From DQG towards DQG+T1+T2, one inequality at a time: dinitrogen tetroxide (N₂O₄), (8e, 6o)

The model geometry is planar D2h, with these bond lengths in Å: N1–O1, N1–O2, N2–O3, N2–O4 1.18; N1–N2 1.71. Angle: O1–N1–N2 112°. H is the Coulomb Hamiltonian of 8 electrons in the 6 natural orbitals of a ¹Ag CASSCF/cc-pVDZ solution, with 19 inner orbitals (6 ag, 4 b₃g, 5 b₁u, 4 b₂u) kept full. This finite model is defined by its integrals in double precision, and its lower bounds say nothing about the continuum.

Orbitals (D2h labels; main atomic weights):
1 (b₃u): π(N–O, N–N); N 2p 60%, O 2p 39%
2 (b₂g): π(N–O); N 2p 53%, O 2p 47%
3 (b₁g), 4 (au): nonbonding π; O 2p 99%
5 (b₃u): π*(N–O); O 2p 58%, N 2p 39%
6 (b₂g): π*(N–O, N–N); O 2p 51%, N 2p 46%

The determinant Φ with occupations |222200⟩ lies at −408.0626 hartree. E is H's lowest singlet eigenvalue, in millihartree (mEh) from there, and −E will be called the correlation energy. Starting from the DQG lower bound, how much does each short violated inequality of type T1 or T2 buy?

Energy bounds are rounded outwards (lower ones down, upper ones up). The gaps and percentages that follow come from the printed numbers.

⟨H⟩ is linear in the one- and two-electron density matrices (the moments), so its minimum under conditions that every state obeys is a lower bound, here certified in interval arithmetic. The minimizing moments are called the optimum. With annihilators a, occupations n = a†a and their total N, ⟨B†B⟩ ≥ 0 for any linear combination B of monomials aa (D), a†a† (Q) or a†a (G). For aaa (T1) or a†aa (T2), the three-electron terms cancel in ⟨B†B + BB†⟩ ≥ 0. The moments are spin-invariant, and obey the sum rules ⟨X(N − 8)⟩ = ⟨XS_z⟩ = 0 for X = 1 or a†a.

Full CI (33 ¹Ag functions) gives a state Ψ with the leading weights |222200⟩ 0.894, |221111⟩ 0.045, |222020⟩ 0.015, |220220⟩ 0.015, |222002⟩ 0.0093, |220202⟩ 0.0075 and occupations 1.988, 1.987, 1.906, 1.902, 0.120, 0.096. Ψ proves E ≤ −101.7478 and is numerically exact, so a lower bound's gap to that is its own slack. DQG gives E ≥ −102.676, a gap of 0.91% of the correlation energy, and DQG+T1+T2 gives E ≥ −101.7592 (0.011%, in 0.2 s). Each step below finds a few monomials that expose a violation in the last optimum, imposes the condition on all their combinations (a small block of its matrix), and minimizes again. Progress is given as a share of the way from DQG to DQG+T1+T2. Moments are uncertified, and those of the DQG optimum include the occupations 1.987, 1.985, 1.907, 1.901, 0.123, 0.097.

Step 1. The optimum violates T2 on orbitals 1 [π(N–O, N–N)], 2 [π(N–O)], 5 [π*(N–O)] and 6 [π*(N–O, N–N)]. Take B₁ = a†₆↓a₂↑a₁↑, B₂ = a†₁↓a₆↑a₂↑ and B₃ = a†₁↓a₅↑a₁↑ (braces are anticommutators).
rounded mean of | Ψ | DQG
{B₁†, B₁} = n₁↑n₂↑(1−n₆↓) + (1−n₁↑)(1−n₂↑)n₆↓ = n₆↓ + n₁↑n₂↑ − n₁↑n₆↓ − n₂↑n₆↓ | 0.9463 | 0.9523
{B₂†, B₂} = (1−n₁↓)n₂↑n₆↑ + n₁↓(1−n₂↑)(1−n₆↑) | 0.0027 | 0.0017
{B₃†, B₃} = n₁↑(1−n₁↓)n₅↑ + (1−n₁↑)n₁↓(1−n₅↑) | 0.0025 | 0.0010
{B₁†, B₂} = [n₂↑ + (1−n₂↑)]a†₁↑a†₁↓a₆↓a₆↑ = a†₁↑a†₁↓a₆↓a₆↑ | −0.0362 | −0.0435
{B₁†, B₃} = [n₁↑ + (1−n₁↑)]a†₁↓a†₂↑a₆↓a₅↑ = a†₁↓a†₂↑a₆↓a₅↑ | 0.0346 | 0.0326
{B₂†, B₃} = [(1−n₁↓) + n₁↓]a†₂↑a†₆↑a₅↑a₁↑ = a†₂↑a†₆↑a₅↑a₁↑ | −0.0025 | −0.0004
For B = B₁ + 10B₂ − 9B₃, the last column gives ⟨B†B + BB†⟩ = 0.9523 + 100×0.0017 + 81×0.0010 − 20×0.0435 − 18×0.0326 + 180×0.0004 = −0.1815, against 0.5220 in Ψ. Then E ≥ −102.656, up by 0.020, and 2.2% of the way.

Step 2. The optimum violates T2 on orbitals 1 [π(N–O, N–N)], 2 [π(N–O)] and 3, 4 [nonbonding π]. Take B₁ = a†₄↓a₄↑a₁↓, B₂ = a†₃↓a₄↑a₂↓ and B₃ = a†₂↑a₄↑a₃↑.
rounded mean of | Ψ | after step 1
{B₁†, B₁} = n₁↓n₄↑(1−n₄↓) + (1−n₁↓)(1−n₄↑)n₄↓ = n₄↓ + n₁↓n₄↑ − n₁↓n₄↓ − n₄↑n₄↓ | 0.0226 | 0.0236
{B₂†, B₂} = n₂↓(1−n₃↓)n₄↑ + (1−n₂↓)n₃↓(1−n₄↑) | 0.0224 | 0.0222
{B₃†, B₃} = (1−n₂↑)n₃↑n₄↑ + n₂↑(1−n₃↑)(1−n₄↑) | 0.0082 | 0.0063
{B₁†, B₂} = −[n₄↑ + (1−n₄↑)]a†₁↓a†₃↓a₄↓a₂↓ = −a†₁↓a†₃↓a₄↓a₂↓ | 0.0002 | 0.0013
{B₁†, B₃} = −[n₄↑ + (1−n₄↑)]a†₁↓a†₂↑a₄↓a₃↑ = −a†₁↓a†₂↑a₄↓a₃↑ | 0.0084 | 0.0089
{B₂†, B₃} = [n₄↑ + (1−n₄↑)]a†₂↑a†₂↓a₃↓a₃↑ = a†₂↑a†₂↓a₃↓a₃↑ | 0.0086 | 0.0106
For B = B₁ + B₂ − 3B₃, the last column gives ⟨B†B + BB†⟩ = 0.0236 + 0.0222 + 9×0.0063 + 2×0.0013 − 6×0.0089 − 6×0.0106 = −0.0119, against 0.0172 in Ψ. Then E ≥ −102.645, up by 0.011, and 3.4% of the way.

Step 3. The optimum violates T2 on orbitals 5 [π*(N–O)] and 6 [π*(N–O, N–N)]. For B = a†₅↓a₆↑a₅↑, {B†, B} = n₅↑(1−n₅↓)n₆↑ + (1−n₅↑)n₅↓(1−n₆↑) = n₅↓ − n₅↑n₅↓ + n₅↑n₆↑ − n₅↓n₆↑ has the mean 0.0002 in Ψ, but −0.0006 in that optimum. Then E ≥ −102.640, up by 0.005, and 3.9% of the way.

Step 4. The optimum violates T2 on orbitals 3, 4 [nonbonding π], 5 [π*(N–O)] and 6 [π*(N–O, N–N)]. Take B₁ = a†₃↓a₅↑a₄↑ and B₂ = a†₅↓a₆↑a₅↑.
rounded mean of | Ψ | after step 3
{B₁†, B₁} = (1−n₃↓)n₄↑n₅↑ + n₃↓(1−n₄↑)(1−n₅↑) = n₃↓ − n₃↓n₄↑ − n₃↓n₅↑ + n₄↑n₅↑ | 0.0241 | 0.0222
{B₂†, B₂} = n₅↑(1−n₅↓)n₆↑ + (1−n₅↑)n₅↓(1−n₆↑) | 0.0002 | 0.0000
{B₁†, B₂} = −[n₅↑ + (1−n₅↑)]a†₄↑a†₅↓a₆↑a₃↓ = −a†₄↑a†₅↓a₆↑a₃↓ | 0.0015 | 0.0035
In the last column B₂ has a mean square of about zero, which by Cauchy–Schwarz leaves no room for such a cross term. For B = B₁ − 4B₂, ⟨B†B + BB†⟩ = 0.0222 + 16×0.0000 − 8×0.0035 = −0.0058, against 0.0153 in Ψ. Then E ≥ −102.633, up by 0.007, and 4.7% of the way.

Step 5. The optimum violates T2 on orbitals 1 [π(N–O, N–N)], 2 [π(N–O)] and 3, 4 [nonbonding π]. Take B₁ = a†₂↓a₄↑a₃↑ and B₂ = a†₂↓a₂↑a₁↑.
rounded mean of | Ψ | after step 4
{B₁†, B₁} = (1−n₂↓)n₃↑n₄↑ + n₂↓(1−n₃↑)(1−n₄↑) = n₂↓ − n₂↓n₃↑ − n₂↓n₄↑ + n₃↑n₄↑ | 0.0082 | 0.0080
{B₂†, B₂} = n₁↑n₂↑(1−n₂↓) + (1−n₁↑)(1−n₂↑)n₂↓ | 0.0001 | 0.0000
{B₁†, B₂} = [(1−n₂↓) + n₂↓]a†₃↑a†₄↑a₂↑a₁↑ = a†₃↑a†₄↑a₂↑a₁↑ | 0.0000 | −0.0019
In the last column B₂ has a mean square of about zero, which by Cauchy–Schwarz leaves no room for such a cross term. For B = B₁ + 3B₂, ⟨B†B + BB†⟩ = 0.0080 + 9×0.0000 − 6×0.0019 = −0.0034, against 0.0091 in Ψ. Then E ≥ −102.629, up by 0.004, and 5.1% of the way.

Step 6. The optimum violates T2 on orbitals 1 [π(N–O, N–N)], 2 [π(N–O)] and 3, 4 [nonbonding π]. Take B₁ = a†₄↓a₂↑a₁↑, B₂ = a†₂↓a₄↑a₁↑ and B₃ = a†₂↓a₃↑a₂↑.
rounded mean of | Ψ | after step 5
{B₁†, B₁} = n₁↑n₂↑(1−n₄↓) + (1−n₁↑)(1−n₂↑)n₄↓ = n₄↓ + n₁↑n₂↑ − n₁↑n₄↓ − n₂↑n₄↓ | 0.04852 | 0.04993
{B₂†, B₂} = n₁↑(1−n₂↓)n₄↑ + (1−n₁↑)n₂↓(1−n₄↑) | 0.00341 | 0.00270
{B₃†, B₃} = n₂↑(1−n₂↓)n₃↑ + (1−n₂↑)n₂↓(1−n₃↑) | 0.00309 | 0.00159
{B₁†, B₂} = −[n₁↑ + (1−n₁↑)]a†₂↑a†₂↓a₄↓a₄↑ = −a†₂↑a†₂↓a₄↓a₄↑ | −0.00897 | −0.00867
{B₁†, B₃} = [n₂↑ + (1−n₂↑)]a†₁↑a†₂↓a₄↓a₃↑ = a†₁↑a†₂↓a₄↓a₃↑ | 0.00839 | 0.00756
{B₂†, B₃} = [(1−n₂↓) + n₂↓]a†₁↑a†₄↑a₃↑a₂↑ = a†₁↑a†₄↑a₃↑a₂↑ | −0.00015 | 0.00009
For B = B₁ + 2B₂ − 3B₃, the last column gives ⟨B†B + BB†⟩ = 0.04993 + 4×0.00270 + 9×0.00159 − 4×0.00867 − 6×0.00756 − 12×0.00009 = −0.00608, against 0.00555 in Ψ. Then E ≥ −102.622, up by 0.007, and 5.9% of the way.

Step 7. The optimum violates T2 on orbitals 3, 4 [nonbonding π] and 6 [π*(N–O, N–N)]. Take B₁ = a†₆↓a₆↑a₃↑ and B₂ = a†₄↓a₄↑a₃↑.
rounded mean of | Ψ | after step 6
{B₁†, B₁} = n₃↑n₆↑(1−n₆↓) + (1−n₃↑)(1−n₆↑)n₆↓ = n₆↓ + n₃↑n₆↑ − n₃↑n₆↓ − n₆↑n₆↓ | 0.02676 | 0.02601
{B₂†, B₂} = n₃↑n₄↑(1−n₄↓) + (1−n₃↑)(1−n₄↑)n₄↓ | 0.00013 | 0.00026
{B₁†, B₂} = [n₃↑ + (1−n₃↑)]a†₄↓a†₆↑a₆↓a₄↑ = a†₄↓a†₆↑a₆↓a₄↑ | −0.00152 | −0.00368
In the last column the cross term's size exceeds the Cauchy–Schwarz limit √(0.02601×0.00026) = 0.00260. For B = B₁ + 5B₂, ⟨B†B + BB†⟩ = 0.02601 + 25×0.00026 − 10×0.00368 = −0.00429, against 0.01481 in Ψ. Then E ≥ −102.621, up by 0.001, and 6.0% of the way.

Step 8. The optimum violates T2 on orbitals 3, 4 [nonbonding π] and 6 [π*(N–O, N–N)]. Take B₁ = a†₃↓a₆↑a₄↑ and B₂ = a†₄↓a₆↑a₃↑.
rounded mean of | Ψ | after step 7
{B₁†, B₁} = (1−n₃↓)n₄↑n₆↑ + n₃↓(1−n₄↑)(1−n₆↑) = n₃↓ − n₃↓n₄↑ − n₃↓n₆↑ + n₄↑n₆↑ | 0.02241 | 0.02345
{B₂†, B₂} = n₃↑(1−n₄↓)n₆↑ + (1−n₃↑)n₄↓(1−n₆↑) | 0.02413 | 0.02183
{B₁†, B₂} = −[n₆↑ + (1−n₆↑)]a†₄↑a†₄↓a₃↓a₃↑ = −a†₄↑a†₄↓a₃↓a₃↑ | −0.02319 | −0.02285
In the last column the cross term's size exceeds the Cauchy–Schwarz limit √(0.02345×0.02183) = 0.02263. For B = B₁ + B₂, ⟨B†B + BB†⟩ = 0.02345 + 0.02183 − 2×0.02285 = −0.00042, against 0.00016 in Ψ. Then E ≥ −102.621, with no visible gain.

Some later steps, taken in the same way:
step | type | the block's lowest eigenvalue | E ≥ | of the way | gap over −E
10 | T2 | −0.00026 | −102.583 | 10% | 0.82%
15 | T2 | −0.00032 | −102.566 | 12% | 0.80%
20 | T2 | −0.00010 | −102.547 | 14% | 0.79%
30 | T2 | −0.00011 | −102.523 | 17% | 0.76%
40 | T2 | −0.000015 | −102.503 | 19% | 0.74%

At step 10, withdrawing the block of step 1, 2, 3, 4, 5, 6, 7 or 8 would cost under 0.001, 0.009, under 0.001, under 0.001, under 0.001, 0.007, 0.003 or 0.004 mEh. After step 40, the whole matrices still have an eigenvalue of −0.0014 in T1 and −0.0022 in T2.